Spin-3/2 Ising model on the Shastry–Sutherland lattice, with J₁, J₂, J₃, J₄ and D

The infinite Shastry–Sutherland lattice has sites (1,−2), (−2,−1), (2,1), (−1,2), repeated with periods (6,0) and (0,6), with metric R² = x² + y². Each site has a doubled spin S = ±1 or ±3, and H = Σ J SᵢSⱼ + Σ D Sᵢ², counting each pair once, with couplings labelled by symmetry class.

class | R² | example | pairs per site
1 | 8 | (4,−1) to (2,1) | 1/2
2 | 10 | (2,1) to (−1,2) | 2
3 | 20 | (−2,−1) to (2,1) | 1
4 | 32 | (1,−2) to (5,2) | 1/2

Bound the ground-state energy per site, E₀, for (J₁, J₂, J₃, J₄, D) = (4, 2, −2, 1, 1), (4, 3, 1, 1, 4), (3, 3, 2, −2, 1), (6, 3, −2, −1, 5), (−3, 2, 2, 2, 4), (8, 8, 9, −8, 16) and (5, −4, 1, 1, 4).

With spatial averages Q = ⟨S²⟩ and C = ⟨SᵢSⱼ⟩, the energy per site is E = (1/2)J₁C₁ + 2J₂C₂ + J₃C₃ + (1/2)J₄C₄ + DQ. An inequality that holds in every state of a small cluster can be averaged over all the cluster's symmetry images. That makes it a linear constraint on these moments in any configuration, periodic or not. Below, a, b, c, … are the values on a cluster's sites, in order, and brackets give the classes of their pairs. Each step adds a constraint that the last optimum violates, and minimizes E again. The steps were picked from a wider search, with the final certificate known.

For (4, 2, −2, 1, 1), E = Q + 2C₁ + 4C₂ − 2C₃ + (1/2)C₄. Term by term, E ≥ −151/2 at the moments (Q, C₁, C₂, C₃, C₄) = (1, −9, −9, 9, −9).
On the pair a (−2,−1), b (2,1) [in class 3], ⟨(a−b)²⟩ = 2Q − 2C₃, so L₁ = Q − C₃ ≥ 0. It was −8 at the last optimum; now linear programming gives E ≥ −135/2 at (9, −9, −9, 9, −9).
On the triangle a (2,1), b (−1,2), c (1,4) [bc in class 1; ab, ac in 2], ⟨(a+b+c)²⟩ = 3Q + 2C₁ + 4C₂ ≥ 1, as the sum is odd, so L₂ = −1 + 3Q + 2C₁ + 4C₂ ≥ 0. It was −28; now E ≥ −79/2 at (9, −9, −2, 9, −9).
On (1,−2), (2,1), (5,2) [ab, bc in 2; ac in 4], (2a+b+2c)² ≥ 1 gives L₃ = −1 + 9Q + 8C₂ + 8C₄ ≥ 0. It was −8; now E ≥ −39 at (9, −9, −2, 9, −8).
On the sites of L₂, (a+2b+2c)² ≥ 1 gives L₄ = −1 + 9Q + 8C₁ + 8C₂ ≥ 0. It was −8; now E ≥ −77/2 at (9, −7, −3, 9, −7).
On the sites of L₂, ab + ac + bc ≥ −9 in all 4³ states, so L₅ = 9 + C₁ + 2C₂ ≥ 0. It was −4; now E ≥ −63/2 at (9, −9, 0, 9, −9).
The certificate is E + 63/2 = L₁ + 2L₅ + (9 − C₃) + (1/2)(9 + C₄), in which no term is negative. From above, a search of periodic cells suggests S = −3 where 3x + y ≡ 1, 11 mod 12; otherwise S = +3 (8-site cell). Per cell SᵢSⱼ sums to −36 over 4, 0 over 16, 72 over 8 and −36 over 4 pairs, which matches the optimum, so E₀ = −63/2.
Relative to the ordering energy (a uniformly random configuration’s energy minus this one’s), 5 + 63/2 = 73/2, the gap went 121%, 99%, 22%, 21%, 19%, 0, and dropping one constraint reopens it to 2.4% (L₁) or 19% (L₅). For general couplings the multipliers are D on L₁, J₂ on L₅, (J₁ − 2J₂)/2 on (9 + C₁), −J₃ − D on (9 − C₃) and J₄/2 on (9 + C₄). Varying D alone, the proof holds for 0 ≤ D ≤ 2.

For (4, 3, 1, 1, 4), E = 4Q + 2C₁ + 6C₂ + C₃ + (1/2)C₄. With L₁ to L₅, E ≥ −56/3 at (19/3, 9, −9, −9, 2).
On (2,1), (−1,2) [in class 2], ⟨(a+b)²⟩ = 2Q + 2C₂, so L₆ = Q + C₂ ≥ 0. It was −8/3; now E ≥ −44/3 at (19/3, 11/3, −19/3, −9, −2/3).
On (1,−2), (2,1), (−1,2) [ab, bc in 2; ac in 3], (a+b+c)² ≥ 1 gives L₇ = −1 + 3Q + 4C₂ + 2C₃ ≥ 0. It was −76/3; now E ≥ −25/6 at (19/3, −5, −2, −5, −5).
On the square a (1,−2), b (−2,−1), c (2,1), d (−1,2) [ab, ac, bd, cd in 2; ad, bc in 3], ⟨(a+b+c+d)²⟩ = 4Q + 8C₂ + 4C₃, so L₈ = Q + 2C₂ + C₃ ≥ 0. It was −8/3; now E ≥ −3/2 at (19/3, −5, −2, −7/3, −5).
On the rhombus a (1,−2), b (4,−1), c (2,1), d (5,2) [bc in 1; ab, ac, bd, cd in 2; ad in 4], ⟨(a+b+c+d)²⟩ = 4Q + 2C₁ + 8C₂ + 2C₄, so L₉ = 2Q + C₁ + 4C₂ + C₄ ≥ 0. It was −16/3; now E ≥ 1/2 at (1, −1, 0, −1, −1).
The certificate is E − 1/2 = (1/4)L₂ + (1/8)L₄ + L₈ + (1/2)L₉ + (1/8)(−1 + Q). Take S = −1 where y ≡ 2 mod 3; otherwise S = +1 (4-site cell). Per cell SᵢSⱼ sums to −2 over 2, 0 over 8, −4 over 4 and −2 over 2 pairs, which matches the optimum, so E₀ = 1/2.
Relative to the ordering energy, 20 − 1/2 = 39/2, the gap went 98%, 78%, 24%, 10%, 0, and dropping one constraint reopens it to 5.7% (L₂), 13% (L₄), 10% (L₈) or 10% (L₉). For general couplings the multipliers are (4J₂ − J₁ − 4J₃ − 3J₄)/4 on L₂, (J₁ − 2J₂ + 2J₃ + J₄)/8 on L₄, J₃ on L₈, J₄/2 on L₉ and (J₄ + 8D − 3J₁ − 6J₂ − 2J₃)/8 on (−1 + Q). Varying J₂ alone, the proof holds for 11/4 ≤ J₂ ≤ 19/6.

For (3, 3, 2, −2, 1), E = Q + (3/2)C₁ + 6C₂ + 2C₃ − C₄. With L₁ to L₉, E ≥ −63/2 at (9, −9, 0, −9, 9).
On a (1,−2), b (−1,2), c (5,2), d (1,4) [bd in 1; ab, cd in 3; ac in 4; ad, bc in a further class 6, with R² = 36], ⟨(2a+2b−c+d)²⟩ = 10Q + 4C₁ + 6C₃ − 4C₄, so L₁₀ = 5Q + 2C₁ + 3C₃ − 2C₄ ≥ 0. It was −18; now E ≥ −297/10 at (9, −27/5, −9/5, −27/5, 9).
On a (1,−2), b (−1,2), c (5,2), d (1,4) [bd in 1; ab, cd in 3; ac in 4], 3a² + 3c² + 2ab − 6ac + 2bd + 2cd ≥ −18 in all 4⁴ states, so L₁₁ = 9 + 3Q + C₁ + 2C₃ − 3C₄ ≥ 0. It was −36/5; now E ≥ −57/2 at (9, −3, −3, −3, 9).
The certificate is E + 57/2 = (4/3)L₅ + (5/3)L₈ + (1/6)L₁₁ + (7/6)(9 − Q) + (1/2)(9 − C₄). Take S = −3 where x − y ≡ 1, 3 mod 8; otherwise S = +3 (16-site cell). Per cell SᵢSⱼ sums to 0 over 8, −144 over 32, 0 over 16 and 72 over 8 pairs, and the moments are (9, 0, −9/2, 0, 9), so −57/2 ≤ E₀ ≤ −27. The gap, (1/6)·9 = 3/2, comes from L₁₁ = 9. The search did not close it.
Relative to the ordering energy, 5 + 27 = 32, the gap went 14%, 8.4%, 4.7%, and dropping one constraint widens it to 21% (L₅), 26% (L₈) or 8.4% (L₁₁). The simpler choice of S = −3 where x ≡ 0 mod 2; otherwise S = +3 (4-site cell) has moments (9, 9, −9, 9, 9), so the certificate's nonzero term is L₁₁ = 36, and it lies (1/6)·36 = 6 above the lower bound.

For (6, 3, −2, −1, 5), E = 5Q + 3C₁ + 6C₂ − 2C₃ − (1/2)C₄. With L₁ to L₁₁, E ≥ −25/2 at (19/3, −5, −2, 19/3, 9).
On (1,−2), (5,2) [in class 4], ⟨(a−b)²⟩ = 2Q − 2C₄, so L₁₂ = Q − C₄ ≥ 0. It was −8/3; now E ≥ −67/6 at (19/3, −5, −2, 19/3, 19/3).
On a (−1,−4), b (1,−2), c (−2,−1), d (4,−1), e (−4,1), f (2,1), g (−1,2), k (1,4), add these lines, whose means follow the arrows:
  7(b² + c² + f² + g²) + 2(a² + d² + e² + k²) → 36Q
  6(ab + ce + df + gk) → 24C₁
  8(ac + bd + eg + fk) + 4(bc + bf + cg + fg) → 48C₂
  −8(bg + cf) → −16C₃
  2(ad + ae + dk + ek) − 2(af + be + ck + dg) → 0, in a further class 5, with R² = 34
Over 4⁸ states the least sum is −36, so L₁₃ = 9 + 9Q + 6C₁ + 12C₂ − 4C₃ ≥ 0. It was −40/3; now E ≥ −9/2 at (3, −5/2, −3/4, 3, 3).
The certificate is E + 9/2 = (1/2)L₁₂ + (1/2)L₁₃. Take S = −3 where x ≡ 0 mod 2; otherwise S = +3 (4-site cell). Per cell SᵢSⱼ sums to 18 over 2, −72 over 8, 36 over 4 and 18 over 2 pairs, and the moments are (9, 9, −9, 9, 9), so E₀ = −9/2.
Relative to the ordering energy, 25 + 9/2 = 59/2, the gap went 27%, 23%, 0, and dropping one constraint reopens it to 9.9% (L₁₂) or 23% (L₁₃).

For (−3, 2, 2, 2, 4), E = 4Q − (3/2)C₁ + 4C₂ + 2C₃ + C₄. With L₁ to L₁₃, E ≥ −33/2 at (1, 9, 4, −9, −5).
On (4,−1), (2,1) [in class 1], ⟨(a−b)²⟩ = 2Q − 2C₁, so L₁₄ = Q − C₁ ≥ 0. It was −8; now E ≥ −53/10 at (37/5, 37/5, 4/5, −9, −9).
On (1,−2), (5,2), (−2,5) [ab in 4; ac, bc in a further class 7, with R² = 58], (a+b−c)² ≥ 1 gives −1 + 3Q + 2C₄ − 4C₇ ≥ 0. On a (1,−2), b (−2,−1), c (4,−1), d (2,1), e (5,2), f (1,4) [cd in 1; ab, ac, ad, ce, de, df in 2; bd, ef in 3; ae in 4; bf, cf in 5; af, bc in 6; be in 7], ⟨(a+b−c+2d+e+f)²⟩ = 9Q − 4C₁ + 10C₂ + 6C₃ + 2C₄ + 2C₇ ≥ 1, so −1 + 9Q − 4C₁ + 10C₂ + 6C₃ + 2C₄ + 2C₇ ≥ 0. Adding these two with weights 1 and 2 cancels C₇ and leaves L₁₅ = −3 + 21Q − 8C₁ + 20C₂ + 12C₃ + 6C₄ ≥ 0. It was −264/5; now E ≥ −1/10 at (9, 9, −27/5, 9/5, −23/5).
On the sites of L₃, (a+b+c)² ≥ 1 gives L₁₆ = −1 + 3Q + 4C₂ + 2C₄ ≥ 0. It was −24/5; now E ≥ 1/2 at (1, 1, −1/2, 0, 0).
The certificate is E − 1/2 = (1/2)L₈ + (1/2)L₁₄ + (1/8)L₁₅ + (1/8)L₁₆. Take S = −1 where x − y ≡ 1, 5, 7, 11, 15, 21 mod 24; otherwise S = +1 (16-site cell). Per cell SᵢSⱼ sums to 8 over 8, −16 over 32, 0 over 16 and 0 over 8 pairs, which matches the optimum, so E₀ = 1/2.
Relative to the ordering energy, 20 − 1/2 = 39/2, the gap went 87%, 30%, 3.1%, 0, and dropping one constraint reopens it to 9.5% (L₈), 12% (L₁₄), 30% (L₁₅) or 3.1% (L₁₆). The simpler choice of S = −1 where x ≡ 1 mod 2; otherwise S = +1 (4-site cell) has moments (1, 1, −1, 1, 1), so the certificate's nonzero term is L₁₅ = 8, and it lies (1/8)·8 = 1 above the lower bound.

For (8, 8, 9, −8, 16), E = 16Q + 4C₁ + 16C₂ + 9C₃ − 4C₄. With L₁ to L₁₆, E ≥ 1 at (1, −3/5, −1/5, −3/5, 1).
On (4,−1), (−1,2), (1,4) [bc in 1; ab, ac in 5], (b+c−a)² ≥ 1 gives −1 + 3Q + 2C₁ − 4C₅ ≥ 0. On (1,−2), (−1,2), (5,2) [ab in 3; ac in 4; bc in 6], (a+b−c)² ≥ 1 gives −1 + 3Q + 2C₃ − 2C₄ − 2C₆ ≥ 0. On a (1,−2), b (−2,−1), c (2,1), d (−1,2), e (1,4) [de in 1; ab, ac, bd, cd, ce in 2; ad, bc in 3; be in 5; ae in 6], ⟨(a+b+c+d+e)²⟩ = 5Q + 2C₁ + 10C₂ + 4C₃ + 2C₅ + 2C₆ ≥ 1, so −1 + 5Q + 2C₁ + 10C₂ + 4C₃ + 2C₅ + 2C₆ ≥ 0. Adding these three with weights 1, 2 and 2 cancels C₅ and C₆ and leaves L₁₇ = −5 + 19Q + 6C₁ + 20C₂ + 12C₃ − 4C₄ ≥ 0. It was −24/5; now E ≥ 4 at (1, 0, −1/2, 0, 1).
The certificate is E − 4 = (1/8)L₂ + (3/2)L₈ + (3/2)L₁₂ + (5/8)L₁₇ + (3/4)(−1 + Q). Take S = −1 where x − y ≡ 1, 3 mod 8; otherwise S = +1 (16-site cell). Per cell SᵢSⱼ sums to 0 over 8, −16 over 32, 0 over 16 and 8 over 8 pairs, which matches the optimum, so E₀ = 4.
Relative to the ordering energy, 80 − 4 = 76, the gap went 3.9%, 0, and dropping one constraint reopens it to 0.19% (L₂), 8.7% (L₁₂) or 3.9% (L₁₇). Dropping just L₈ costs nothing. As C₄ = 1 − L₁₂ + (−1 + Q), any configuration within ε of E₀ has 1 − (2/3)ε ≤ C₄ ≤ 1 + (4/3)ε.

For (5, −4, 1, 1, 4), E = 4Q + (5/2)C₁ − 8C₂ + C₃ + (1/2)C₄. With L₁ to L₁₇, E ≥ −290/3 at (1, −9, 9, −5/3, −9).
On the sites of L₆, ⟨(a−b)²⟩ = 2Q − 2C₂, so L₁₈ = Q − C₂ ≥ 0. It was −8; now E ≥ −72 at (9, −9, 9, −9, −9).
On the sites of L₂, (b+c−a)² ≥ 1 gives L₁₉ = −1 + 3Q + 2C₁ − 4C₂ ≥ 0. It was −28; now E ≥ −37 at (9, 5, 9, −9, −9).
On the sites of L₇, (a−b+c)² ≥ 1 gives L₂₀ = −1 + 3Q − 4C₂ + 2C₃ ≥ 0. It was −28; now E ≥ −23 at (9, 5, 9, 5, −9).
On the sites of L₃, (a−b+c)² ≥ 1 gives L₂₁ = −1 + 3Q − 4C₂ + 2C₄ ≥ 0. It was −28; now E ≥ −16 at (9, −9, 2, −9, −9).
On the sites of L₉, ⟨(2b+2c−a−2d)²⟩ = 13Q + 8C₁ − 24C₂ + 4C₄ ≥ 1, so L₂₂ = −1 + 13Q + 8C₁ − 24C₂ + 4C₄ ≥ 0. It was −40; now E ≥ −11 at (9, −25/3, 7/3, −25/3, 5/3).
On the rhombus a (1,−2), b (4,−1), c (2,1), d (5,2), add:
  6(b² + c²) + 2(a² + d²) → 16Q
  12bc → 12C₁
  −7(ab + ac + bd + cd) → −28C₂
  4ad → 4C₄
Over 4⁴ states the least sum is 0, so L₂₃ = 4Q + 3C₁ − 7C₂ + C₄ ≥ 0. It was −11/3, but (9, −1, 6, −1, 9) still reaches −11.
On a cluster of 8 sites, optimized weights (not listed), checked on all 4⁸ states, give L₂₄ = 54 + 15Q + 11C₁ − 38C₂ + 6C₃ ≥ 0. It was −56; now E ≥ −27/5 at (9, −71/15, 34/15, −127/15, −89/15).
On a (1,−2), b (−2,−1), c (2,1), d (−1,2), e (1,4) [de in 1; ab, ac, bd, cd, ce in 2; ad, bc in 3; be in 5; ae in 6], ⟨(a−b−2c+2d+e)²⟩ = 11Q + 4C₁ − 22C₂ + 8C₃ − 2C₅ + 2C₆ ≥ 1, so −1 + 11Q + 4C₁ − 22C₂ + 8C₃ − 2C₅ + 2C₆ ≥ 0. On a (1,−2), b (2,1), c (−1,2), d (5,2), e (1,4), f (−2,5) [ce in 1; ab, bc, bd, be, cf, ef in 2; ac, de in 3; ad, bf in 4; ae, cd in 6; af, df in 7], ⟨(c+d+2e−a−b−f)²⟩ = 9Q + 4C₁ − 12C₂ + 2C₃ − 2C₆ ≥ 1, so −1 + 9Q + 4C₁ − 12C₂ + 2C₃ − 2C₆ ≥ 0. On a (1,−2), b (4,−1), c (2,1), d (−1,2), e (5,2), f (1,4) [bc, df in 1; ab, ac, be, cd, ce, cf in 2; ad, ef in 3; ae in 4; bd, bf in 5; af, de in 6], ⟨(3b+2c+d+f−2a−2e)²⟩ = 23Q + 14C₁ − 32C₂ − 8C₃ + 8C₄ + 12C₅ − 8C₆ ≥ 1, so −1 + 23Q + 14C₁ − 32C₂ − 8C₃ + 8C₄ + 12C₅ − 8C₆ ≥ 0. Adding these three with weights 6, 2 and 1 cancels C₅ and C₆ and leaves L₂₅ = −9 + 107Q + 46C₁ − 188C₂ + 44C₃ + 8C₄ ≥ 0. It was −1648/15; now E ≥ −949/225 at (1369/225, −1, 286/75, 133/75, 241/45).
The certificate is E + 949/225 = (1/75)L₁₉ + (79/1800)L₂₂ + (52/225)L₂₃ + (73/900)L₂₄ + (7/600)L₂₅. Take S = −1 where y ≡ 1, 14 mod 18; S = +1 for 5, 10; S = −3 for 2, 13, 16, 17; otherwise S = +3 (12-site cell). Per cell SᵢSⱼ sums to −6 over 6, 96 over 24, 28 over 12 and 34 over 6 pairs, and the moments are (19/3, −1, 4, 7/3, 17/3), so −949/225 ≤ E₀ ≤ −4. The gap, (7/600)·(56/3) = 49/225, comes from L₂₅ = 56/3. The search did not close it.
Relative to the ordering energy, 20 + 4 = 24, the gap went 386%, 283%, 138%, 79%, 50%, 29%, 29%, 5.8%, 0.91%, and dropping one constraint widens it to 0.93% (L₁₉), 3.5% (L₂₂), 4.8% (L₂₃), 11% (L₂₄) or 5.8% (L₂₅). The simpler choice of S = −3 where y ≡ 1 mod 3; otherwise S = +3 (4-site cell) has moments (9, −9, 0, −9, −9), so the certificate's nonzero terms are L₁₉ = 8, L₂₂ = 8, L₂₄ = 36 and L₂₅ = 72, and it lies (1/75)·8 + (79/1800)·8 + (73/900)·36 + (7/600)·72 = 949/225 above the lower bound.

The searches whose results were kept took 1 s.